The vorticity at which a superconducting ring nucleates in a uniform field

The linearized Ginzburg–Landau operator H = (−i∇ − A)² acts on the continuum ring 1/3 < r < 1, with ∂ψ/∂r = 0 at r = 1/3 and ∂ψ/∂r = 0 at r = 1. The field is B = 2, in the hole too, plus a line of 0.5 flux quanta at the centre, so A_φ = 0.5/r + r. Which angular factor e^(imφ) has the lowest level E, and what is E?

Bounds, including those on the potential, are rounded outwards (lower ones down, upper ones up). Gaps come from the printed numbers.

The enclosed flux is Φ = 0.5 + r² quanta, and sector m has the potential (m − Φ)²/r². Since 11/18 ≤ Φ ≤ 1.5, any m < 0 or m > 2 has a higher potential everywhere than the nearer of those two, and can't be lowest. Put r = 1/3 + (2/3)x and call the radial function f(x). For f > 0 obeying the boundary conditions, a sector's lowest level lies within the range of Hf/f (Barta). When its numerator and denominator are expanded in x^j(1 − x)^(n − j), with n the larger degree, Hf/f is a weighted mean of the ratios of their coefficients. Numerical solutions suggest separating the sectors at 1.4.

The potential alone exceeds 1.9 for m = 0.

m = 1: Hf = [−(81 + 324x + 324x²)f″ − (162 + 324x)f′ + (49 − 112x − 48x² + 128x³ + 64x⁴)f]/(36 + 144x + 144x²), with f′(1) = 0 and f′(0) = 0.
  f = 1, f′ = 0,
  Hf/f = (49 − 112x − 48x² + 128x³ + 64x⁴)/(36 + 144x + 144x²).
The ratios are 49/36 ≈ 1.36, 84/288 ≈ 0.29, −90/792 ≈ −0.11, −108/864 ≈ −0.13, 81/324 ≈ 0.25, all below 1.4.

m = 2: Hf = [−(81 + 324x + 324x²)f″ − (162 + 324x)f′ + (625 − 400x − 336x² + 128x³ + 64x⁴)f]/(36 + 144x + 144x²).
  f = 2 + 5x² − 8x³ + 6x⁴ − 2x⁵, f′ = 10x − 24x² + 24x³ − 10x⁴,
  Hf/f = (440 − 1772x + 9581x² − 7392x³ − 11126x⁴ + 15878x⁵ − 1920x⁶ + 928x⁷ + 128x⁸ − 128x⁹)/(72 + 288x + 468x² + 432x³ − 216x⁴ − 360x⁵ + 576x⁶ − 288x⁷).
The ratios are 440/72 ≈ 6.11, 2188/936 ≈ 2.34, 11245/5364 ≈ 2.10, 47019/17820 ≈ 2.64, 101931/37404 ≈ 2.73, 116103/50652 ≈ 2.29, 75555/44172 ≈ 1.71, 35721/24084 ≈ 1.48, 16605/7452 ≈ 2.23, 4617/972 ≈ 4.75, all above 1.4.

So the ground state has m = 1. Polynomials fitted to flatten Hf/f about the numerical energies, checked exactly, for it and for m = 0, which lies about 2.00 higher:
degree | E ≥ | E ≤ | m = 0 level ≥ | ≤ | E's gap/splitting | seconds
3 | −0.2 | 1.0 | 1.8 | 3.0 | 0.60 | 0.01
4 | −0.04 | 0.44 | 1.96 | 2.44 | 0.24 | 0.01
6 | 0.142 | 0.206 | 2.142 | 2.206 | 0.032 | 0.02
8 | 0.1689 | 0.1760 | 2.1689 | 2.1760 | 0.0036 | 0.03
11 | 0.17225 | 0.17248 | 2.17225 | 2.17248 | 1.2e-4 | 0.04
15 | 0.1723596 | 0.1723615 | 2.1723596 | 2.1723615 | 9.5e-7 | 0.06

The candidate sectors' lowest levels are about 2.172 (m = 0), 0.172 (m = 1) and 2.720 (m = 2). The commutator bound H ≥ B would claim 2, which is false here: it omits a boundary term.

The lowest sector as B is scaled, with the flux line fixed:
factor | m | lower | upper
0.3 | 1 | 0.3622 | 0.3623
0.55 | 1 | 0.2317 | 0.2318
0.85 | 1 | 0.1672 | 0.1673
1 | 1 | 0.1723 | 0.1724
1.1 | 1 | 0.1894 | 0.1895
So E is lower at factor 0.55 than at 0.3, although the field is stronger.